Hydrogen in a hard sphere with a cubic field

In atomic units and without spin, H = ½p² − 1/r − 0.001(x⁴ + y⁴ + z⁴ − 3x²y² − 3y²z² − 3z²x²) in the continuum ball r < 6, with ψ = 0 at its wall. Enclose E, the lowest level with L_z ≡ 0 mod 4, even parity in y and even parity in z. Levels are counted within that sector.

Bounds are rounded outwards (lower ones and floors down, upper ones up). Gaps come from the printed numbers.

Split off U = −0.001(x⁴ + y⁴ + z⁴ − 3x²y² − 3y²z² − 3z²x²), which is at least −1.296 in the ball. The rest separates, and local energies bound its first levels:
level | orbital (m) | at least | with U = −1.296
1 | 1s | −0.4993 | −1.7953
2 | 2s | 0.0127 | −1.2833
3 | 3d (0) | 0.1803 | −1.1157
4 | 3s | 0.6317 | −0.6643
5 | 5g (0) | 0.6875 | −0.6085
6 | 5g (4) | 0.6875 | −0.6085
7 | 4d (0) | 0.8020 | −0.4940
8 | 7i (0) | 1.3092 | 0.0132
9 | 7i (4) | 1.3092 | 0.0132
10 | 4s | 1.5463 | 0.2503

Try f = (6 − r)Y(0, 0), where Y(ℓ, m) are normalized spherical harmonics with Condon–Shortley signs, taken real and going as cos mφ.
  (x⁴ + y⁴ + z⁴ − 3x²y² − 3y²z² − 3z²x²)Y(0, 0) = r⁴[(√35/21)Y(4, 4) + (1/3)Y(4, 0)], and ⟨r⁴⟩ = 1080/7.
With ⟨½p²⟩ = 5/36 and ⟨1/r⟩ = 5/12, E ≤ 5/36 − 5/12 ≤ −0.2777, and the variance is 0.09606. Temple's bound E ≥ ⟨H⟩ − variance/(ρ − ⟨H⟩) needs a floor ρ under level 2 but above ⟨H⟩, and −1.2833 is too low.

To raise it, replace U by sU − 1.296(1 − s), so that every level rises with s. A floor ρ for one level then stays valid at larger s. There, each negative root of (H − ρ)v = μ(H − ρ)²v in a basis gives a floor ρ + 1/μ for one of the levels below (Lehmann). With 100 polynomials, and each s chosen beforehand from their Ritz values:
s | floor used | new floors, from level 1 | seconds, given the matrices
0.15 | 0.2503 for level 10 | −1.6009, −1.0895, −0.9326, −0.4770, −0.4219, −0.4176, −0.3103, 0.1933, 0.2226 | 0.005
0.5 | 0.1933 for level 8 | −1.1475, −0.6417, −0.5113, −0.0777, 0.0146, 0.0449, 0.1267 | 0.004
0.55 | 0.1267 for level 7 | −1.0827, −0.5784, −0.4518, −0.0223, 0.0747, 0.1124 | 0.004
0.6 | 0.0747 for level 5 | −1.0179, −0.5152, −0.3926, 0.0328 | 0.004
0.95 | 0.0328 for level 4 | −0.5646, −0.0783, 0.0157 | 0.004
1 | 0.0157 for level 3 | −0.4999, −0.0168 | 0.003
With ρ = −0.0168 as the floor for level 2, the single function f gives about −0.27778 − 0.09606/0.2610, so E ≥ −0.65. Three orthogonal functions, each normalized, do better:
function | row of H | row of H² | coefficient
(6 − r)Y(0, 0) | −0.2778, −0.0683, −0.0808 | 0.1732, −0.0498, −0.0589 | 15
r⁴(6 − r)Y(4, 4) | −0.0683, 0.7981, −0.0580 | −0.0498, 1.3933, −0.0875 | 1
r⁴(6 − r)Y(4, 0) | −0.0808, −0.0580, 0.7785 | −0.0589, −0.0875, 1.3637 | 1
That mixture has ⟨H⟩ ≈ −65.5174/227 ≈ −0.2886, ⟨H²⟩ ≈ 38.291/227 ≈ 0.1687 and variance 0.0854, so −0.61 ≤ E ≤ −0.28.

Lehmann's lower bound is Temple's for the best mixture. Here it and Ritz's upper bound use polynomials in r, x, y and z that vanish at the wall, and Δ ≈ 0.483 is the distance to level 2.
degree | functions | Lehmann from −0.0168 | Ritz | gap/Δ | seconds, given the matrices
1 | 1 | −0.65 | −0.27 | 0.79 | 0.003
2 | 2 | −0.64 | −0.39 | 0.52 | 0.003
3 | 4 | −0.63 | −0.47 | 0.33 | 0.003
4 | 6 | −0.563 | −0.494 | 0.14 | 0.003
5 | 10 | −0.5076 | −0.4992 | 0.017 | 0.004
7 | 20 | −0.499895 | −0.499842 | 1.1e-4 | 0.003
9 | 35 | −0.4998495 | −0.4998481 | 2.9e-6 | 0.006
11 | 56 | −0.49984925 | −0.49984913 | 2.5e-7 | 0.004
The first floor, −1.2833, is below E itself.

The best function has ⟨x⁴ + y⁴ + z⁴ − 3x²y² − 3y²z² − 3z²x²⟩ ≈ 1.27 (f has 0), and its largest weights are 0.99944 on Y(0, 0), 3.2e-4 on Y(4, 0), 2.3e-4 on Y(4, 4), 2.5e-6 on Y(6, 4) and 9.5e-7 on Y(8, 0) (uncertified).

Scaling the applied field:
factor | steps in s | level 2's floor before | after | lower | upper
0.1 | 1 | −0.1169 | 0.0124 | −0.499283 | −0.499282
0.3 | 1 | −0.3761 | 0.0105 | −0.499324 | −0.499323
0.7 | 4 | −0.8945 | −0.0006 | −0.499542 | −0.499541
1 | 6 | −1.2833 | −0.0168 | −0.499850 | −0.499849
Factor 1.3 was skipped, as level 2's floor would lie barely above E.